Raising a lower bound a few operators at a time: 5 electrons in 4 orbitals of CuF₃⁻ with its Cu–F2, Cu–F3 and Cu–F4 bonds stretched to 3.35 Å

CuF₃⁻, trigonal planar at the metal, with its Cu–F2, Cu–F3 and Cu–F4 bonds stretched from 1.79 to 3.35 Å. It lies in the xz plane. We keep 5 electrons in 4 localized ROHF/def2-SVP orbitals of the doublet, and freeze the other 52. Filled in the mean field: 1 = pz(F2), 2 = p(F4). Half filled: 3 = d(Cu). Empty: 4 = s(Cu).

Let a_p and b_p remove an up and a down electron from orbital p, and E_pq = a_p†a_q + b_p†b_q. Then H = Σ h_pq E_pq + ½ Σ (pq|rs) (E_pq E_rs − δ_qr E_ps) is defined by these rounded integrals, with h_pq = h_qp and (pq|rs) = (qp|rs) = (rs|pq). Any others are set to zero. That can drop small repulsion integrals. With that and the rounding, this H is only a model of the active space. Energies are in millihartree.
h11 = −1358, h22 = −1357, h33 = −1708, h44 = −1080, h12 = −13, h13 = 15, h14 = −72, h23 = 8, h24 = 72, h34 = −5
(11|11) = 703, (11|22) = 107, (11|33) = 189, (11|44) = 221, (22|22) = 704, (22|33) = 188, (22|44) = 221, (33|33) = 1109, (33|44) = 319, (44|44) = 245
(12|12) = 3, (13|13) = 2, (14|14) = 68, (24|24) = 69, (34|34) = 4
(11|12) = 21, (11|13) = 16, (11|14) = 171, (11|24) = 26, (11|34) = 9, (22|12) = 21, (22|13) = −2, (22|14) = −26, (22|23) = 8, (22|24) = −171, (22|34) = −4, (33|12) = −18, (33|13) = −27, (33|14) = −57, (33|23) = −14, (33|24) = 58, (44|12) = −3, (44|13) = −3, (44|14) = −9, (44|23) = −2, (44|24) = 9
(12|14) = 10, (12|24) = −10, (13|14) = 8, (14|34) = 3, (23|24) = −4

E₀ is the lowest energy of this finite-basis H for N↑ = 3 up and N↓ = 2 down electrons. Write u_p = a_p†a_p and d_p = b_p†b_p for the occupations. ⟨H⟩ is linear in the moments, the expectation values of normal-ordered products, which make up the reduced density matrices (RDMs). As H is real, we can take the state to be real, so that a product and its adjoint have the same moment. Minimizing ⟨H⟩ over all values of the moments that meet a chosen set of necessary conditions is a semidefinite program, and gives a lower bound (the variational 2-RDM method, or bootstrap).

The N-representability conditions that we impose are:
- Sum rules: ⟨(N↑ − 3)X⟩ = ⟨(N↓ − 2)X⟩ = 0, where X is 1, a_p†a_q or b_p†b_q.
- Products of occupations have the moments of some probability distribution over determinants. Any other moment has the box bounds ±0.5.
- The square O†O has ⟨O†O⟩ ≥ 0 for every real combination O of the operators in a chosen basis, so that their moment matrix ⟨A†B⟩ is positive semidefinite. It has a block for each way of changing N↑ and N↓: a†a (with b†b and 1), a†b, b†a, aa, ba, bb, a†a†, a†b†, b†b†, a, b, a† and b†. Complete blocks give the P (pair), Q (hole pair) and G (particle–hole) conditions.

This H is small enough to diagonalize, so we do that first. To make a trial state, we take the main kets of the exact lowest state, and optimize and round their amplitudes. This trial state, which we don't normalize, gives an upper bound. In its kets, pq creates the singlet pair a_p†b_q† + a_q†b_p†, pp creates a_p†b_p†, and a lone p creates a_p†.
ψ = 50|11 22 3⟩ − 9|11 44 3⟩ − 9|22 44 3⟩ + 8|11 24 3⟩ − 8|14 22 3⟩ + |22 33 4⟩
Its energy is U ≈ −4580.266, and its correlation energy, counted from its first ket, is 23. The orbitals hold 1.90, 1.90, 1.00 and 0.20 electrons. By the gap we mean U minus the lower bound, and by a gain or loss a rise or fall of the lower bound. We also solve with complete blocks beforehand, and use that bound and E₀ to judge our progress and decide when to stop.

We start with these operators in the basis:
Complete blocks: a†b, ba, b†b†
The bound is then −5109.

At each step we look for single operators or small groups that would rule out the current minimizer, and shortlist them, mainly by cheap estimates that use ψ. We try each candidate by solving again, and keep the one that raises the bound most per operator. Those that we show or work through are picked afterwards: the winner, and a sample that favours large gains and violations. Choices are made before rounding, and ties or very near ties are broken arbitrarily. Gains, losses and computed bounds follow from the rounded gaps, so a very small gain or loss shows as zero. Moments, matrix entries, weights and other diagnostics are each rounded from unrounded values, so they can disagree in the last digits, or show as zero when small. Numbers are computed in floating point unless they are called proved. Proved bounds are rounded outwards, and the windows between them come from the printed numbers, as do percentages. By the minimizer we mean the optimal moments, taken near their analytic centre if they aren't unique.

The dual solution is a certificate: it writes ⟨H⟩ as the bound plus nonnegative terms, such as weighted squares. A term's slack is its value in ψ, so the slacks add up to the gap and show where the bound, or ψ, falls short. In a tight certificate, an operator's square can therefore have a large weight only if the operator nearly annihilates ψ. A certificate's split into squares isn't unique, so squares that we quote in different places can come from different splits. If a square averages to −v at the minimizer, forcing it up to zero should raise the bound by about kv²/2, where k is its stiffness. A new operator often gains more than that, since it allows other squares too. One extra solve gives the stiffness of every square: 1/k = gᵀ(∇²Φ)⁻¹g, where g is the gradient of that average with respect to the independent moments, and Φ = −μ Σ log det is the interior-point solver's barrier, summed over the blocks and scalar inequalities, at the central path's point with μ = gap/200. These estimates can be a poor guide, so we leave them out at steps where box bounds account for much of the gap, and out of a step's table, or its set of worked examples, if that has an estimate far above the gap.

Step 1. The gap is 529. We try 13 candidates, and show 9.
Slack in each block or other part of the certificate, leaving out any that rounds to zero: box bounds 87, determinants 27, a†b 314, ba 101.
Terms with most slack, taking at most one from each block: the square of a4†b2 + 0.92 a1†b2 − 0.91 a4†b1 + 0.86 a2†b1 + … with weight 78 has 158; the square of b1a1 + 0.88 b2a2 + 0.53 b1a4 − 0.43 b2a4 + … with weight 27 has 40.
The off-diagonal moments that lower the minimizer's energy most, relative to ψ, are ⟨d2a2†a4⟩ = 0.32 (0.14 in ψ; coefficient −342 in ⟨H⟩, counting every term with this moment), ⟨d1a1†a4⟩ = −0.31 (−0.14 in ψ; coefficient 342 in ⟨H⟩) and ⟨u3a2†a4⟩ = −0.38 (0.11 in ψ; coefficient 116 in ⟨H⟩).
add | lowest eigenvector of the enlarged matrix | eigenvalue −v | eigenvector's square in ψ | k | kv²/2 | gain
a3†a1, a3†a4 | 0.7 a3†a1 + 0.7 a3†a4 | −0.44 | 0 | 1100 | 106 | 35
a3†a2, a3†a4 | 0.7 a3†a2 − 0.7 a3†a4 | −0.43 | 0 | 1100 | 102 | 35
a1†a2†, a1†a3†, a2†a3† | 0.6 a1†a2† + 0.6 a1†a3† − 0.6 a2†a3† | −1.0 | 0 | 54 | 27 | 19
a1†a2†, a1†a4† | 0.7 a1†a2† − 0.7 a1†a4† | −0.44 | 0 | 1500 | 145 | 36
a1†a2†, a2†a4† | 0.7 a1†a2† − 0.7 a2†a4† | −0.44 | 0 | 1500 | 145 | 35
a1†a4†, a2†a4†, a3†a4† | 0.6 a3†a4† − 0.6 a2†a4† − 0.6 a1†a4† | −1.0 | 0 | 54 | 27 | 19
a2†a3†, a3†a4† | 0.7 a2†a3† − 0.7 a3†a4† | −0.44 | 0 | 1500 | 145 | 36
a1†b1†, a4†b1† | 0.7 a1†b1† + 0.7 a4†b1† | −0.25 | <0.001 | 2600 | 81 | 74
a2†b2†, a2†b4†, a4†b2† | 0.7 a2†b2† − 0.5 a2†b4† − 0.5 a4†b2† | −0.36 | <0.001 | 1800 | 117 | 121
We keep a2†b2†, a2†b4† and a4†b2†.

Step 2. The gap is 408. We try 20 candidates, and show 9.
(a) The minimizer has ⟨d1a1†a4⟩ = −0.46 (−0.14 in ψ; coefficient 342 in ⟨H⟩), ⟨u1d1⟩ = 0.46 (0.93 in ψ), ⟨u4⟩ = 0.54 (0.10 in ψ), ⟨u1⟩ = 0.51, ⟨d1⟩ = 0.95, ⟨u4d1⟩ = 0.51 and ⟨a1†a4⟩ = −0.02. For O = a1†b1† + a4†b1†,
⟨O†O⟩ = [1 − ⟨u1⟩ − ⟨d1⟩ + ⟨u1d1⟩] + [1 − ⟨u4⟩ − ⟨d1⟩ + ⟨u4d1⟩] + 2[⟨d1a1†a4⟩ − ⟨a1†a4⟩] = 0.00 + 0.02 − 0.88 = −0.86, against 0.001 in ψ.
Adding a1†b1† and a4†b1† gains 111, and separately they gain 13 and 8.
(b) The minimizer has ⟨u2a1†a4⟩ = −0.5 (−0.11 in ψ; coefficient −32 in ⟨H⟩), ⟨u1u2⟩ = 0.47 (0.90 in ψ), ⟨u2⟩ = 0.96 and ⟨u2u4⟩ = 0.50. For O = a1†a2† − a2†a4†,
⟨O†O⟩ = [1 − ⟨u1⟩ − ⟨u2⟩ + ⟨u1u2⟩] + [1 − ⟨u2⟩ − ⟨u4⟩ + ⟨u2u4⟩] − 2[⟨a1†a4⟩ − ⟨u2a1†a4⟩] = 0.00 + 0.00 − 0.96 = −0.96, against 0 in ψ.
Adding a1†a2† and a2†a4† gains 39.
(c) The minimizer has ⟨u1a2†a3⟩ = −0.5 (0.00 in ψ; coefficient 0 in ⟨H⟩) and ⟨u2a1†a3⟩ = −0.5 (0.00 in ψ; coefficient −4 in ⟨H⟩). For A = a1†a2†, B = a1†a3† and C = a2†a3†,
⟨A†A⟩ = 1 − ⟨u1⟩ − ⟨u2⟩ + ⟨u1u2⟩ = 0
⟨A†B⟩ = −⟨a2†a3⟩ + ⟨u1a2†a3⟩ = −0.50, ⟨B†B⟩ = 1 − ⟨u1⟩ − ⟨u3⟩ + ⟨u1u3⟩ = 0
⟨A†C⟩ = ⟨a1†a3⟩ − ⟨u2a1†a3⟩ = 0.48, ⟨B†C⟩ = −⟨a1†a2⟩ + ⟨u3a1†a2⟩ = 0.49, ⟨C†C⟩ = 1 − ⟨u2⟩ − ⟨u3⟩ + ⟨u2u3⟩ = 0
So O = A + B − C has ⟨O†O⟩ = −2.9, against 0 in ψ.
Adding a1†a2†, a1†a3† and a2†a3† gains 21.
Gains from other candidates: a2†a1 and a2†a4 → 33; a2†a3† and a3†a4† → 37; a1†b1†, a1†b2† and a1†b4† → 137; a1†b2† → 5; a4†b1† → 8; a4†b4† → 2.
We keep a1†b1† and a4†b1†. The new certificate has a1†b1† in the square of a1†b1† + 0.32 a4†b1† − 0.12 a2†b2† + 0.09 a4†b2† + …, with weight 598.

Step 3. The gap is 297.3. We try 18 candidates, and show 10.
Slack by part: box bounds 94, a†b 115, a†b† 13, b†b† 75.
Terms with most slack: the square of a4†b1 + 0.63 a1†b2 − 0.59 a2†b1 − 0.55 a1†b4 + … with weight 94 has 95; the square of b3†b4† − 0.87 b1†b3† − 0.13 b2†b3† − 0.05 b1†b4† + … with weight 68 has 75; 82(0.5 + ⟨u2a1†a4⟩) has 32.
(a) The minimizer has ⟨u3b1†b4⟩ = 0.47 (−0.11 in ψ; coefficient −114 in ⟨H⟩), ⟨u3⟩ = 0.55 (1.00 in ψ), ⟨u3d4⟩ = 0.49 (0.10 in ψ) and ⟨u3d1⟩ = 0.51. For O = b1†a3 + b4†a3,
⟨O†O⟩ = [⟨u3⟩ − ⟨u3d1⟩] + [⟨u3⟩ − ⟨u3d4⟩] − 2⟨u3b1†b4⟩ = 0.04 + 0.06 − 0.94 = −0.84, against 1.2 in ψ.
Adding b1†a3 and b4†a3 gains 16.4.
(b) The minimizer has ⟨u3a2†a4⟩ = −0.5 (0.11 in ψ; coefficient 116 in ⟨H⟩), ⟨u2u3⟩ = 0.53 and ⟨u3u4⟩ = 0.46. For O = a2†a3 − 0.9 a4†a3,
⟨O†O⟩ = [⟨u3⟩ − ⟨u2u3⟩] + 0.81[⟨u3⟩ − ⟨u3u4⟩] + 1.8⟨u3a2†a4⟩ = 0.02 + 0.07 − 0.90 = −0.81, against 1.0 in ψ.
Adding a2†a3 and a4†a3 gains 33.0.
(c) The minimizer has ⟨b1†b4⟩ = 0.25 (−0.11 in ψ; coefficient −144 in ⟨H⟩), ⟨u1d1⟩ = 0.35 (0.93 in ψ), ⟨d4⟩ = 0.65 (0.10 in ψ), ⟨u1⟩ = 0.55, ⟨d1⟩ = 0.79, ⟨u1d4⟩ = 0.22 and ⟨u1b1†b4⟩ = −0.18. For O = a1†b1† + a1†b4†,
⟨O†O⟩ = [1 − ⟨u1⟩ − ⟨d1⟩ + ⟨u1d1⟩] + [1 − ⟨u1⟩ − ⟨d4⟩ + ⟨u1d4⟩] + 2[⟨u1b1†b4⟩ − ⟨b1†b4⟩] = 0.01 + 0.02 − 0.86 = −0.83, against 0.001 in ψ.
Adding a1†b4† gains 118.0.
Gains from other candidates: a2†a1 and a4†a1 → 35.3; a1†a4†, a2†a4† and a3†a4† → 20.7; a2†a3† and a3†a4† → 42.0; a1†b2† → 2.7; a3†b1† → 13.7; a3†b4† → 14.1; a4†b4† → 16.6.
We keep a1†b4†, which puts a pair into pz(F2) and s(Cu).

Step 4. The gap is 179.3. We try 17 candidates, and show 10.
(a) The minimizer has ⟨u2a1†a4⟩ = −0.5 (−0.11 in ψ; coefficient −32 in ⟨H⟩), ⟨u2u4⟩ = 0.42 (0.05 in ψ), ⟨u1⟩ = 0.86, ⟨u4⟩ = 0.56, ⟨u1u2⟩ = 0.72 and ⟨a1†a4⟩ = 0.00. For O = a2†a1 − a2†a4,
⟨O†O⟩ = [⟨u1⟩ − ⟨u1u2⟩] + [⟨u4⟩ − ⟨u2u4⟩] − 2[⟨a1†a4⟩ − ⟨u2a1†a4⟩] = 0.14 + 0.14 − 1.00 = −0.72, against 0.10 in ψ.
Adding a2†a1 and a2†a4 would constrain ⟨u2a1†a4⟩, whose box-bound term has slack 32. They gain 25.4.
(b) The minimizer has ⟨u1d1⟩ = 0.59 (0.93 in ψ), ⟨d1⟩ = 0.73, ⟨d4⟩ = 0.34, ⟨u4d4⟩ = 0.34 and ⟨a1†b1†b4a4⟩ = −0.25. For O = a1†b1† + 0.4 a4†b4†,
⟨O†O⟩ = [1 − ⟨u1⟩ − ⟨d1⟩ + ⟨u1d1⟩] + 0.16[1 − ⟨u4⟩ − ⟨d4⟩ + ⟨u4d4⟩] + 0.8⟨a1†b1†b4a4⟩ = 0.000 + 0.070 − 0.200 = −0.130, against 0.042 in ψ.
Adding a4†b4† gains 41.2.
(c) The minimizer has ⟨u3a2†a4⟩ = −0.5 (0.11 in ψ; coefficient 116 in ⟨H⟩), ⟨u3a1†a4⟩ = 0.50 (−0.11 in ψ; coefficient −114 in ⟨H⟩), ⟨u3a1†a2⟩ = 0.50 (0.02 in ψ; coefficient −36 in ⟨H⟩), ⟨u1u3⟩ = 0.58, ⟨u2u3⟩ = 0.59 and ⟨u3u4⟩ = 0.28. For O = a4a3 + 0.8 a3a1 − 0.8 a3a2,
⟨O†O⟩ = ⟨u3u4⟩ + 0.64⟨u1u3⟩ + 0.64⟨u2u3⟩ − 1.6⟨u3a1†a4⟩ + 1.6⟨u3a2†a4⟩ − 1.28⟨u3a1†a2⟩ = 0.28 + 0.37 + 0.38 − 0.80 − 0.80 − 0.64 = −1.21, against 1.6 in ψ.
Adding a3a1, a3a2 and a4a3 would constrain ⟨u3a2†a4⟩, whose box-bound term has slack 7. They gain 34.7.
Gains from other candidates: a1†a2† and a1†a4† → 41.8; a1†a2†, a1†a4† and a2†a4† → 97.4; a1†a2† and a2†a4† → 40.8; a1†a3†, a2†a3† and a3†a4† → 97.4; a2†b1† → 8.9; a3†b1† → 6.9; a3†b2† → 5.6.
We keep a4†b4†, which puts a pair into s(Cu). To see why a1†b1† and a4†b4† go together, note that a1†b1†|22 44 3⟩ = a4†b4†|11 22 3⟩. These kets have amplitudes −9 and 50 in ψ, so they cancel in a1†b1† + 0.18 a4†b4†. Its square averages to 0.00034 in ψ, against 0.028 for a1†b1† alone. The new certificate has a4†b4† in the square of a1†b1† + 0.97 a2†b2† + 0.29 a1†b4† + 0.21 a4†b4† + …, with weight 322, and its cross terms with a4†b4† supply all of the coefficient 136 of ⟨a1†b1†b4a4⟩ in ⟨H⟩.

Step 5. The gap is 138.1. We try 16 candidates, and show 8.
Terms with most slack: 77(0.5 + ⟨u2a1†a4⟩) has 30; 69(0.5 − ⟨u1a2†a4⟩) has 27; the square of a1†b1 + 0.82 a2†b2 − 0.76 a1†b2 − 0.6 a4†b2 + … with weight 19 has 18.
(a) The minimizer has ⟨u4⟩ = 0.86 (0.10 in ψ) and ⟨u4a1†a2⟩ = −0.5 (0.02 in ψ; coefficient −6 in ⟨H⟩). For A = a1†a2†, B = a1†a4† and C = a2†a4†,
⟨A†A⟩ = 1 − ⟨u1⟩ − ⟨u2⟩ + ⟨u1u2⟩ = 0
⟨A†B⟩ = −⟨a2†a4⟩ + ⟨u1a2†a4⟩ = 0.5, ⟨B†B⟩ = 1 − ⟨u1⟩ − ⟨u4⟩ + ⟨u1u4⟩ = 0
⟨A†C⟩ = ⟨a1†a4⟩ − ⟨u2a1†a4⟩ = 0.5, ⟨B†C⟩ = −⟨a1†a2⟩ + ⟨u4a1†a2⟩ = −0.5, ⟨C†C⟩ = 1 − ⟨u2⟩ − ⟨u4⟩ + ⟨u2u4⟩ = 0
So O = A − B − C has ⟨O†O⟩ = −3.0, against 0 in ψ.
Adding a1†a2†, a1†a4† and a2†a4† would constrain ⟨u2a1†a4⟩, ⟨u1a2†a4⟩ and ⟨u4a1†a2⟩, whose box-bound terms have slack 30 + 27 + 12 = 69. They gain 90.2.
(b) The minimizer has ⟨u3a1†a4⟩ = 0.5 (−0.11 in ψ; coefficient −114 in ⟨H⟩) and ⟨u3a2†a4⟩ = −0.5 (0.11 in ψ; coefficient 116 in ⟨H⟩). For A = a1†a3†, B = a2†a3† and C = a3†a4†,
⟨A†A⟩ = 1 − ⟨u1⟩ − ⟨u3⟩ + ⟨u1u3⟩ = 0
⟨A†B⟩ = −⟨a1†a2⟩ + ⟨u3a1†a2⟩ = 0.5, ⟨B†B⟩ = 1 − ⟨u2⟩ − ⟨u3⟩ + ⟨u2u3⟩ = 0
⟨A†C⟩ = ⟨a1†a4⟩ − ⟨u3a1†a4⟩ = −0.5, ⟨B†C⟩ = ⟨a2†a4⟩ − ⟨u3a2†a4⟩ = 0.5, ⟨C†C⟩ = 1 − ⟨u3⟩ − ⟨u4⟩ + ⟨u3u4⟩ = 0
So O = A − B + C has ⟨O†O⟩ = −3.0, against 0 in ψ.
Adding a1†a3†, a2†a3† and a3†a4† would constrain ⟨u3a2†a4⟩, ⟨u3a1†a2⟩ and ⟨u3a1†a4⟩, whose box-bound terms have slack 9 + 3 + 3 = 15. They gain 90.2.
(c) The minimizer has ⟨u1d2⟩ = 0.28 (0.90 in ψ), ⟨u1d1⟩ = 0.46 (0.93 in ψ), ⟨u1b1†b2⟩ = −0.12 (0.02 in ψ; coefficient 42 in ⟨H⟩), ⟨u1⟩ = 0.67, ⟨d1⟩ = 0.75, ⟨d2⟩ = 0.58 and ⟨b1†b2⟩ = 0.15. For O = a1†b1† + a1†b2†,
⟨O†O⟩ = [1 − ⟨u1⟩ − ⟨d1⟩ + ⟨u1d1⟩] + [1 − ⟨u1⟩ − ⟨d2⟩ + ⟨u1d2⟩] + 2[⟨u1b1†b2⟩ − ⟨b1†b2⟩] = 0.04 + 0.03 − 0.54 = −0.47, against 0.028 in ψ.
Adding a1†b2† gains 5.7.
Gains from other candidates: a2†a1, a2†a4 and u3 → 39.6; a1†a2† and a1†a4† → 38.9; a1†b3† → 2.5; a3†b1† → 6.9; a3†b2† → 6.1.
We keep a1†a2†, a1†a4† and a2†a4†.

Step 6. The gap is 47.9. We try 18 candidates, and show 6.
Terms with most slack: the square of a4†b1 − 0.84 a1†b1 + 0.74 a2†b2 + 0.61 a4†b2 + … with weight 18 has 20; the square of b2†b3† − 0.96 b1†b3† − 0.79 b3†b4† + 0.41 b1†b4† + … with weight 22 has 8; 8.0(0.5 + ⟨u2a1†a3⟩) has 4.0.
Off the diagonal, the energy is lowered most by ⟨u3b1†b4⟩ = 0.09 (−0.11 in ψ; coefficient −114 in ⟨H⟩), ⟨b1†b4⟩ = −0.02 (−0.11 in ψ; coefficient −144 in ⟨H⟩), ⟨d3b1†b4⟩ = 0.10 (0.00 in ψ; coefficient −114 in ⟨H⟩) and ⟨u3b2†b4⟩ = 0.01 (0.11 in ψ; coefficient 116 in ⟨H⟩).
add | eigenvector | −v | in ψ | k | kv²/2 | gain
a2†a1, a2†a3 | 0.7 a2†a1 − 0.7 a2†a3 | −0.44 | 0.050 | 120 | 12 | 3.3
a2†a1, a2†a3, u4 | 0.7 a2†a3 − 0.6 a2†a1 − 0.3 u4 | −0.53 | 0.061 | 85 | 12 | 4.7
b1†a1, b1†a3, b1†a4 | 0.8 b1†a3 − 0.5 b1†a1 − 0.4 b1†a4 | −0.18 | 0.050 | 240 | 3.9 | 3.3
a2†a3† | 0.7 a2†a3† − 0.5 a1†a2† − 0.5 a2†a4† | −0.69 | 0 | 27 | 6.4 | 4.8
a3†a4† | 0.7 a3†a4† − 0.5 a1†a4† − 0.5 a2†a4† | −0.70 | 0 | 69 | 17 | 5.8
a3†b1† | 0.6 a3†b1† + 0.6 a4†b1† + 0.5 a1†b1† − 0.1 a4†b2† + … | −0.21 | 0.003 | 390 | 8.6 | 8.6
We keep a3†b1†, which puts a pair into pz(F2) and d(Cu). Since a3†b1† puts an electron into the nearly full pz(F2), it nearly annihilates ψ, and its square averages to about 0 there. The new certificate has a3†b1† in the square of a1†b1† + 0.35 a4†b1† + 0.28 a1†b4† + 0.06 a3†b1† + …, with weight 470, and its cross terms with a3†b1† supply 16 of the coefficient 16 of ⟨a1†b4†b1a3⟩ in ⟨H⟩.

Step 7. The gap is 39.3. We try 18 candidates, and show 7.
add | eigenvector | −v | in ψ | k | kv²/2 | gain
a2†a1, a2†a3 | 0.7 a2†a1 − 0.7 a2†a3 | −0.34 | 0.050 | 120 | 6.9 | 2.6
a2†a1, a2†a3, a2†a4 | 0.7 a2†a3 − 0.5 a2†a1 + 0.5 a2†a4 | −0.50 | 0.050 | 29 | 3.6 | 3.4
b1†a3, b2†a3 | 0.7 b2†a3 + 0.7 b1†a3 | −0.12 | 0.028 | 210 | 1.5 | 1.4
a3†a4† | 0.7 a3†a4† − 0.5 a2†a4† − 0.5 a1†a4† | −0.64 | 0 | 75 | 15 | 5.2
a2†b1† | 0.7 a2†b1† − 0.6 a4†b2† + 0.3 a2†b2† + 0.2 a4†b4† + … | −0.10 | 0.054 | 250 | 1.3 | 1.5
a3†b2† | 0.8 a4†b2† − 0.3 a2†b2† − 0.3 a4†b4† − 0.3 a3†b2† + … | −0.015 | 0.14 | 590 | 0.1 | 0.2
a3†b3† | 0.8 a3†b3† − 0.5 a3†b1† − 0.1 a4†b1† + 0.1 a1†b1† + … | −0.18 | 0.001 | 260 | 4.2 | 5.0
We keep a3†a4†, which puts a pair into d(Cu) and s(Cu).

Step 8. The gap is 34.1. We try 16 candidates, and show 8.
Slack by part: box bounds 1.0, a†b 20.0, a†b† 2.3, b†b† 10.8.
Terms with most slack: the square of a1†b1 − 0.91 a4†b1 − 0.91 a2†b2 − 0.71 a4†b2 + … with weight 16 has 15; the square of b2†b3† − 0.9 b1†b3† − 0.75 b3†b4† + 0.23 b1†b4† + … with weight 26 has 8.
(a) The minimizer has ⟨u1a3†a4⟩ = −0.5 (0.00 in ψ; coefficient 2 in ⟨H⟩), ⟨u4⟩ = 0.75 (0.10 in ψ), ⟨u1u3⟩ = 0.32 (0.95 in ψ), ⟨u1⟩ = 0.80, ⟨u3⟩ = 0.52, ⟨u1u4⟩ = 0.55 and ⟨a3†a4⟩ = −0.10. For O = a1†a3† + a1†a4†,
⟨O†O⟩ = [1 − ⟨u1⟩ − ⟨u3⟩ + ⟨u1u3⟩] + [1 − ⟨u1⟩ − ⟨u4⟩ + ⟨u1u4⟩] + 2[⟨u1a3†a4⟩ − ⟨a3†a4⟩] = 0.00 + 0.00 − 0.80 = −0.80, against 0 in ψ.
Adding a1†a3† would give the enlarged matrix the lowest eigenvalue −0.40, whose eigenvector's square has stiffness 18, which suggests a gain of 1.4. It gains 0.8.
(b) The minimizer has ⟨d3⟩ = 0.49 (0.00 in ψ), ⟨b1†b3⟩ = −0.23 (0.00 in ψ; coefficient 30 in ⟨H⟩), ⟨u3d1⟩ = 0.47 (0.95 in ψ), ⟨d1⟩ = 0.70, ⟨u3d3⟩ = 0.01 and ⟨u3b1†b3⟩ = 0.04. For O = a3†b3† − 0.6 a3†b1†,
⟨O†O⟩ = [1 − ⟨u3⟩ − ⟨d3⟩ + ⟨u3d3⟩] + 0.36[1 − ⟨u3⟩ − ⟨d1⟩ + ⟨u3d1⟩] − 1.2[⟨u3b1†b3⟩ − ⟨b1†b3⟩] = 0.00 + 0.09 − 0.32 = −0.23, against 0 in ψ.
Adding a3†b3† would give eigenvalue −0.18 and stiffness 270, so we expect 4.4. It gains 5.1.
(c) The minimizer has ⟨u2u4⟩ = 0.68 (0.05 in ψ), ⟨u2a3†a4⟩ = 0.30 (0.00 in ψ; coefficient 0 in ⟨H⟩) and ⟨u2u3⟩ = 0.45. For O = a2†a3 + a2†a4,
⟨O†O⟩ = [⟨u3⟩ − ⟨u2u3⟩] + [⟨u4⟩ − ⟨u2u4⟩] + 2[⟨a3†a4⟩ − ⟨u2a3†a4⟩] = 0.07 + 0.07 − 0.80 = −0.66, against 0.10 in ψ.
Adding a2†a3 and a2†a4 would give eigenvalue −0.33 and stiffness 18, so we expect 1.0. They gain 0.7.
Gains from other candidates: u1, u2 and a4†a3 → 0.5; a1†a3 and a1†a4 → 0.4; b1†a3 and b2†a3 → 1.4; a3a1 and a4a1 → 0.2; a2†a3† → 0.8.
We keep a3†b3†, which puts a pair into d(Cu).

Step 9. The gap is 29.01. We try 15 candidates, and show 10.
(a) The minimizer has ⟨u1a3†a4⟩ = −0.5 (0.00 in ψ; coefficient 2 in ⟨H⟩), ⟨u1u4⟩ = 0.57 (0.05 in ψ), ⟨u3⟩ = 0.56 (1.00 in ψ), ⟨u4⟩ = 0.70, ⟨u1u3⟩ = 0.43 and ⟨a3†a4⟩ = 0. For O = a1†a3 − a1†a4,
⟨O†O⟩ = [⟨u3⟩ − ⟨u1u3⟩] + [⟨u4⟩ − ⟨u1u4⟩] − 2[⟨a3†a4⟩ − ⟨u1a3†a4⟩] = 0.13 + 0.13 − 1.00 = −0.74, against 0.10 in ψ.
Adding a1†a3 and a1†a4 would give eigenvalue −0.37 and stiffness 18, so we expect 1.2. They gain 0.72.
(b) The minimizer has ⟨u3b1†b2⟩ = 0.15 (0.02 in ψ; coefficient −36 in ⟨H⟩), ⟨u3d1⟩ = 0.51 and ⟨u3d2⟩ = 0.51. For O = b1†a3 + b2†a3,
⟨O†O⟩ = [⟨u3⟩ − ⟨u3d1⟩] + [⟨u3⟩ − ⟨u3d2⟩] − 2⟨u3b1†b2⟩ = 0.05 + 0.05 − 0.30 = −0.20, against 0.056 in ψ.
Adding b1†a3 and b2†a3 would give eigenvalue −0.10 and stiffness 190, so we expect 1.0. They gain 1.07.
(c) The minimizer has ⟨u2a3†a4⟩ = 0.5 (0.00 in ψ; coefficient 0 in ⟨H⟩), ⟨u2u3⟩ = 0.43 (0.95 in ψ), ⟨u2⟩ = 0.87 and ⟨u2u4⟩ = 0.57. For O = a2†a3† − a2†a4†,
⟨O†O⟩ = [1 − ⟨u2⟩ − ⟨u3⟩ + ⟨u2u3⟩] + [1 − ⟨u2⟩ − ⟨u4⟩ + ⟨u2u4⟩] − 2[⟨u2a3†a4⟩ − ⟨a3†a4⟩] = 0.00 + 0.00 − 1.00 = −1.00, against 0 in ψ.
Adding a2†a3† would give eigenvalue −0.50 and stiffness 19, so we expect 2.4. It gains 1.00.
Gains from other candidates: u1, u2 and a4†a3 → 0.72; a1†a3† → 1.00; a1†b2† → 2.69; a1†b3† → 1.89; a2†b1† → 2.26; a3†b2† → 3.16; a3†b4† → 1.02.
We keep a3†b2†, which puts a pair into p(F4) and d(Cu). Since a3†b2† puts an electron into the nearly full p(F4), it nearly annihilates ψ, and its square averages to about 0 there. The new certificate has a3†b2† in the square of a3†b3† − 0.54 a2†b2† + 0.48 a1†b1† − 0.11 a3†b2† + …, with weight 114, and its cross terms with a3†b2† supply 14 of the coefficient 16 of ⟨d2a2†a3⟩ in ⟨H⟩.

Step 10. The gap is 25.85. We try 14 candidates, and show 11.
(a) The minimizer has ⟨u1a3†a4⟩ = −0.5 (0.00 in ψ; coefficient 2 in ⟨H⟩), ⟨u4⟩ = 0.67 (0.10 in ψ), ⟨u1u3⟩ = 0.45 (0.95 in ψ), ⟨u1⟩ = 0.86, ⟨u3⟩ = 0.59, ⟨u1u4⟩ = 0.53 and ⟨a3†a4⟩ = 0.00. For O = a1†a3† + a1†a4†,
⟨O†O⟩ = [1 − ⟨u1⟩ − ⟨u3⟩ + ⟨u1u3⟩] + [1 − ⟨u1⟩ − ⟨u4⟩ + ⟨u1u4⟩] + 2[⟨u1a3†a4⟩ − ⟨a3†a4⟩] = 0.00 + 0.00 − 1.00 = −1.00, against 0 in ψ.
Adding a1†a3† would give eigenvalue −0.50 and stiffness 21, so we expect 2.6. It gains 0.99.
(b) The minimizer has ⟨u2d1⟩ = 0.57 (0.90 in ψ), ⟨a2†b1†b2a4⟩ = 0.116 (0.00 in ψ; coefficient −20 in ⟨H⟩), ⟨u2⟩ = 0.88, ⟨d1⟩ = 0.69, ⟨d2⟩ = 0.69 and ⟨u4d2⟩ = 0.40. For O = a2†b1† − 0.8 a4†b2†,
⟨O†O⟩ = [1 − ⟨u2⟩ − ⟨d1⟩ + ⟨u2d1⟩] + 0.64[1 − ⟨u4⟩ − ⟨d2⟩ + ⟨u4d2⟩] − 1.6⟨a2†b1†b2a4⟩ = 0.000 + 0.026 − 0.186 = −0.160, against 0.014 in ψ.
Adding a2†b1† would give eigenvalue −0.15 and stiffness 230, so we expect 2.6. It gains 2.49.
(c) The minimizer has ⟨u2a3†a4⟩ = 0.50 (0.00 in ψ; coefficient 0 in ⟨H⟩), ⟨u2u4⟩ = 0.55 (0.05 in ψ) and ⟨u2u3⟩ = 0.47. For O = a2†a3 + a2†a4,
⟨O†O⟩ = [⟨u3⟩ − ⟨u2u3⟩] + [⟨u4⟩ − ⟨u2u4⟩] + 2[⟨a3†a4⟩ − ⟨u2a3†a4⟩] = 0.12 + 0.12 − 1.00 = −0.76, against 0.10 in ψ.
Adding a2†a3 and a2†a4 would give eigenvalue −0.38 and stiffness 19, so we expect 1.4. They gain 0.74.
Gains from other candidates: a1†a3 and a1†a4 → 0.68; b1†a3 and b2†a3 → 0.99; a2†a3† → 0.99; a1†b2† → 3.05; a1†b3† → 1.67; a2†b3† → 0.55; a3†b4† → 0.16; a4†b3† → 0.19.
We keep a1†b2†, which puts a pair into pz(F2) and p(F4).

In tables, O combines the new operators, and perhaps some already in the basis, so that its square has a negative average at the minimizer.

Steps 11 to 16, showing only what we keep:
step | gap | add | O | ⟨O†O⟩ | in ψ | gain
11 | 22.80 | a2†b1† | a2†b1† − 0.9 a4†b2† | −0.18 | 0.018 | 2.68
12 | 20.12 | a1†b3† | a1†b3† + 0.6 a3†b1† − 0.6 a3†b2† | −0.063 | 0.050 | 1.12
13 | 19.00 | a1†a3† | a1†a3† + a1†a4† | −1.0 | 0 | 0.97
14 | 18.03 | u3, d1, b2†b4, d3 | b2†b4 + 0.8 u3 − 0.8 d1 + 0.5 d3 | −0.31 | 0.082 | 5.71
15 | 12.32 | 1 | u3 + d3 + 0.7 b2†b4 − 1 | −0.13 | 0.025 | 6.34
16 | 5.98 | b1†b4 | b1†b4 − d3 − 0.9 u3 + 0.9 | −0.34 | 0.050 | 4.39

With 24 operators added, the bound is −4581.856 and the gap is 1.590. We stop here to keep the program small.

To judge what completing one block would gain, we can add up kv²/2 over the negative eigenvectors that it would have at the last minimizer:
block | lowest eigenvalue | Σ kv²/2 | gain
a†a | −0.023 | 0.14 | 1.107
b†a | −0.0093 | 0.094 | 0.094
aa | 0.049 | 0 | 0.000
bb | 0 | 0 | 0.000
a†a† | 0 | 0 | 0.000
a†b† | −0.019 | 0.33 | 0.389
Completing every block, which gives all of P, Q and G, would leave a gap of 0.404. Adding the T1 and T2 conditions as well, ⟨O†O + OO†⟩ ≥ 0 for every cubic O, would leave 0.402.

To see which of the first 15 choices still matter, we take each out of the final basis in turn:
operators | gain when added | loss if removed now
a2†b2†, a2†b4†, a4†b2† | 121 | 290.8
a1†b1†, a4†b1† | 111 | 267.4
a1†b4† | 118.0 | 132.5
a4†b4† | 41.2 | 41.7
a1†a2†, a1†a4†, a2†a4† | 90.2 | 63.2
a3†b1† | 8.6 | 2.99
a3†a4† | 5.2 | 3.99
a3†b3† | 5.1 | 4.26
a3†b2† | 3.16 | 0.125
a1†b2† | 3.05 | 4.44
a2†b1† | 2.68 | 4.84
a1†b3† | 1.12 | 0.691
a1†a3† | 0.97 | 1.000
u3, d1, b2†b4, d3 | 5.71 | 16.44
1 | 6.34 | 4.68

The sum-of-squares certificate for the conditions that we chose, rounded to rational numbers and verified in exact arithmetic, proves E₀ ≥ −4581.857. These are some of its main squares:
weight | operator | slack
644 | a2†b2† − 0.31 a4†b2† − 0.28 a2†b4† + 0.09 a4†b4† + … | 0.01
637 | a1†b1† + 0.31 a1†b4† + 0.31 a4†b1† + 0.09 a4†b4† + … | 0.08
40 | a2†b4 − 0.71 a1†b4 + 0.29 a4†b4 − 0.21 a4†b2 + … | 0.001
34 | a2†b2 − 0.41 a1†b1 − 0.23 a3†b2 − 0.23 a4†b4 + … | 0.01
29 | a4†b1† − 0.51 a2†b1† − 0.41 a4†b2† − 0.3 a4†b4† + … | 0.01
12 | a2†b4† − 0.61 a2†b1† + 0.42 a4†b2† − 0.36 a3†b1† + … | 0.001
Note that a2†b2†|11 44 3⟩ = a4†b4†|11 22 3⟩. These kets have amplitudes −9 and 50 in ψ, so they cancel in a2†b2† + 0.18 a4†b4†. Its square averages to 0 in ψ, against 0.028 for a2†b2† alone.

With the trial state, we have proved −4581.857 ≤ E₀ ≤ −4580.266, a window of 1.591, or 6.9% of ψ's correlation energy. Our earlier diagonalization gave E₀ ≈ −4580.668, so the lower bound is off by 1.189 and the upper by 0.402.